A sum of squares for eight Majorana fermions with eight couplings

The γᵢ are Hermitian, with γᵢγⱼ + γⱼγᵢ = 2δᵢⱼ, and act on 16 states, of both fermion parities. A string is a Hermitian product such as iγ₁γ₂, and squares to 1. Enclose the lowest eigenvalue E₀ of
  (a) H = iγ₁γ₂ + iγ₂γ₄ − γ₁γ₂γ₄γ₇ + γ₁γ₃γ₄γ₅ − γ₁γ₃γ₅γ₈ − γ₁γ₄γ₅γ₆ + γ₁γ₅γ₆γ₈ − γ₂γ₄γ₆γ₈
  (b) H = −2iγ₁γ₂ − iγ₂γ₄ − γ₁γ₂γ₄γ₇ + 2γ₁γ₃γ₄γ₅ − 2γ₁γ₃γ₅γ₈ − γ₁γ₄γ₅γ₆ − 3γ₁γ₅γ₆γ₈ + 2γ₂γ₄γ₆γ₈

Bounds are rounded outwards (lower ones down, upper ones up). Unless stated otherwise, percentages come from the rounded numbers as printed.

(a) Giving each term its own lowest eigenvalue, E₀ ≥ −8. The aim is to write the energy as a constant plus squares A†A, whose means cannot be negative. Take
  A₁ = 2 + 3γ₁γ₅γ₆γ₈ − γ₃γ₆ − 2γ₂γ₄γ₅γ₆γ₇γ₈
    A₁†A₁ = 18 + 12γ₁γ₅γ₆γ₈ − 6γ₁γ₃γ₅γ₈ − 12γ₁γ₂γ₄γ₇
  A₂ = 1 + 3γ₁γ₃γ₄γ₅ + γ₄γ₈ + iγ₂γ₃γ₄γ₅ − 2γ₁γ₂γ₃γ₅γ₆γ₈
    A₂†A₂ = 16 + 6γ₁γ₃γ₄γ₅ − 6γ₁γ₃γ₅γ₈ + 6iγ₁γ₂ − 12γ₂γ₄γ₆γ₈
  A₃ = 3 + iγ₁γ₂ + 2iγ₂γ₄ + γ₁γ₃γ₄γ₅ − 2γ₁γ₄γ₅γ₆
    A₃² = 19 + 6iγ₁γ₂ + 12iγ₂γ₄ + 6γ₁γ₃γ₄γ₅ − 12γ₁γ₄γ₅γ₆
Let W = A₁†A₁ + A₂†A₂ + A₃², and compare it with the energy term by term:
operator | coefficient in W | in 12H
iγ₁γ₂ | 6 + 6 = 12 | 12
iγ₂γ₄ | 12 | 12
γ₁γ₂γ₄γ₇ | −12 | −12
γ₁γ₃γ₄γ₅ | 6 + 6 = 12 | 12
γ₁γ₃γ₅γ₈ | −6 − 6 = −12 | −12
γ₁γ₄γ₅γ₆ | −12 | −12
γ₁γ₅γ₆γ₈ | 12 | 12
γ₂γ₄γ₆γ₈ | −12 | −12
1 | 18 + 16 + 19 = 53 | 0
So 12H = W − 53. As ⟨W⟩ ≥ 0, E₀ ≥ −53/12 ≥ −4.4167.

For an upper bound, start from the uniform mixture with γ₁γ₄γ₅γ₆ = γ₁γ₂γ₄γ₇ = γ₂γ₄γ₆γ₈ = 1. With c = cos θ and s = sin θ, U = exp(iθG/2) has U†PU = cP + i·sPG if P anticommutes with G. Apply U in turn for
  G = γ₁γ₂γ₅γ₆, c₁ = 21/29, s₁ = −20/29
  G = iγ₂γ₄γ₅γ₆γ₇γ₈, c₂ = 15/17, s₂ = 8/17
  G = iγ₂γ₃γ₄γ₅γ₇γ₈, c₃ = 4/5, s₃ = 3/5
  G = γ₁γ₄γ₆γ₈, c₄ = 24/25, s₄ = −7/25
Only products of the fixed strings have nonzero means in the starting state, so ⟨iγ₁γ₂⟩ = c₃s₄ = −28/125, ⟨iγ₂γ₄⟩ = s₁c₄ = −96/145, ⟨γ₁γ₂γ₄γ₇⟩ = c₂c₃ = 12/17, ⟨γ₁γ₃γ₄γ₅⟩ = −c₁s₂s₃ = −504/2465, ⟨γ₁γ₃γ₅γ₈⟩ = c₂s₃ = 9/17, ⟨γ₁γ₄γ₅γ₆⟩ = c₁c₂c₄ = 1512/2465, ⟨γ₁γ₅γ₆γ₈⟩ = −s₂c₄ = −192/425, ⟨γ₂γ₄γ₆γ₈⟩ = c₃c₄ = 96/125. This gives ⟨H⟩ = −28/125 − 96/145 − 12/17 − 504/2465 − 9/17 − 1512/2465 − 192/425 − 96/125 ≤ −4.1589.

Hence −4.4167 ≤ E₀ ≤ −4.1589, a gap of 6.2% of the trial energy's depth below the spectrum's mean (at 0). Numerically (uncertified) E₀ ≈ −4.3296, so the upper bound has 66% of the slack. Of the unrounded lower bound's slack in the ground state, in shares rounded to add up, the squares in turn hold 48%, 21%, 31%.

(b) Term by term, E₀ ≥ −14. Take
  A₁ = γ₁γ₂γ₄γ₇ − 3iγ₁γ₂γ₅γ₆ − 2γ₁γ₂γ₅γ₈ + γ₃γ₄γ₆γ₈
    A₁†A₁ = 15 − 4γ₄γ₅γ₇γ₈ − 12iγ₆γ₈ + 6iγ₁γ₂γ₃γ₄γ₅γ₈
  A₂ = 10 − 3iγ₁γ₂ − 3iγ₂γ₄ + 5γ₁γ₃γ₄γ₅ − 3γ₁γ₃γ₅γ₈ + 6γ₂γ₄γ₆γ₈ + iγ₄γ₇ − γ₂γ₅γ₆γ₇
    A₂² = 190 − 60iγ₁γ₂ − 60iγ₂γ₄ + 100γ₁γ₃γ₄γ₅ − 60γ₁γ₃γ₅γ₈ + 120γ₂γ₄γ₆γ₈ + 20iγ₄γ₇ − 20γ₂γ₅γ₆γ₇ + 6γ₁γ₂γ₄γ₇ − 18iγ₁γ₂γ₃γ₄γ₅γ₈ + 36iγ₆γ₈ + 6iγ₁γ₃γ₄γ₅γ₇γ₈ + 12γ₄γ₅γ₇γ₈
  A₃ = 10 − 3iγ₁γ₂ + γ₁γ₃γ₄γ₅ − 3γ₁γ₃γ₅γ₈ − 3γ₁γ₄γ₅γ₆ − 9γ₁γ₅γ₆γ₈ − iγ₄γ₇ + γ₂γ₅γ₆γ₇ + 3γ₂γ₄γ₅γ₆γ₇γ₈
    A₃†A₃ = 220 − 60iγ₁γ₂ + 20γ₁γ₃γ₄γ₅ − 60γ₁γ₃γ₅γ₈ − 60γ₁γ₄γ₅γ₆ − 180γ₁γ₅γ₆γ₈ − 20iγ₄γ₇ + 20γ₂γ₅γ₆γ₇ − 66γ₁γ₂γ₄γ₇ − 6iγ₁γ₃γ₄γ₅γ₇γ₈
Let W = 3A₁†A₁ + A₂² + A₃†A₃:
operator | in W | in 60H
iγ₁γ₂ | −60 − 60 = −120 | −120
iγ₂γ₄ | −60 | −60
γ₁γ₂γ₄γ₇ | 6 − 66 = −60 | −60
γ₁γ₃γ₄γ₅ | 100 + 20 = 120 | 120
γ₁γ₃γ₅γ₈ | −60 − 60 = −120 | −120
γ₁γ₄γ₅γ₆ | −60 | −60
γ₁γ₅γ₆γ₈ | −180 | −180
γ₂γ₄γ₆γ₈ | 120 | 120
γ₄γ₅γ₇γ₈ | 3·(−4) + 12 = 0 | 0
iγ₆γ₈ | 3·(−12) + 36 = 0 | 0
iγ₁γ₂γ₃γ₄γ₅γ₈ | 3·6 − 18 = 0 | 0
iγ₄γ₇ | 20 − 20 = 0 | 0
γ₂γ₅γ₆γ₇ | −20 + 20 = 0 | 0
iγ₁γ₃γ₄γ₅γ₇γ₈ | 6 − 6 = 0 | 0
1 | 3·15 + 190 + 220 = 455 | 0
So 60H = W − 455. Thus E₀ ≥ −91/12 ≥ −7.5834.

For an upper bound, start from the uniform mixture with iγ₂γ₄ = iγ₆γ₈ = 1, iγ₁γ₅ = −1. Apply U in turn for
  G = γ₁γ₂γ₃γ₅, c₁ = 4/5, s₁ = −3/5
  G = γ₂γ₅γ₆γ₈, c₂ = 24/25, s₂ = −7/25
  G = iγ₁γ₂γ₃γ₄γ₅γ₆, c₃ = 24/25, s₃ = 7/25
  G = iγ₂γ₄γ₅γ₆γ₇γ₈, c₄ = 24/25, s₄ = 7/25
Then ⟨iγ₁γ₂⟩ = −s₂c₄ = 168/625, ⟨iγ₂γ₄⟩ = c₁c₂ = 96/125, ⟨γ₁γ₂γ₄γ₇⟩ = c₂c₃s₄ = 4032/15625, ⟨γ₁γ₃γ₄γ₅⟩ = s₁c₂ = −72/125, ⟨γ₁γ₃γ₅γ₈⟩ = c₁c₂s₃ = 672/3125, ⟨γ₁γ₄γ₅γ₆⟩ = 0, ⟨γ₁γ₅γ₆γ₈⟩ = c₂c₃c₄ = 13824/15625, ⟨γ₂γ₄γ₆γ₈⟩ = −c₁c₂c₃ = −2304/3125. This gives ⟨H⟩ = −2·(168/625) − 96/125 − 4032/15625 + 2·(−72/125) − 2·(672/3125) − 3·(13824/15625) + 2·(−2304/3125) ≤ −7.2744.

Hence −7.5834 ≤ E₀ ≤ −7.2744, a gap of 4.2% of the trial energy's depth below the spectrum's mean (at 0). Numerically E₀ ≈ −7.4171, so the lower bound has 54% of the slack. The squares hold 34%, 36%, 30%.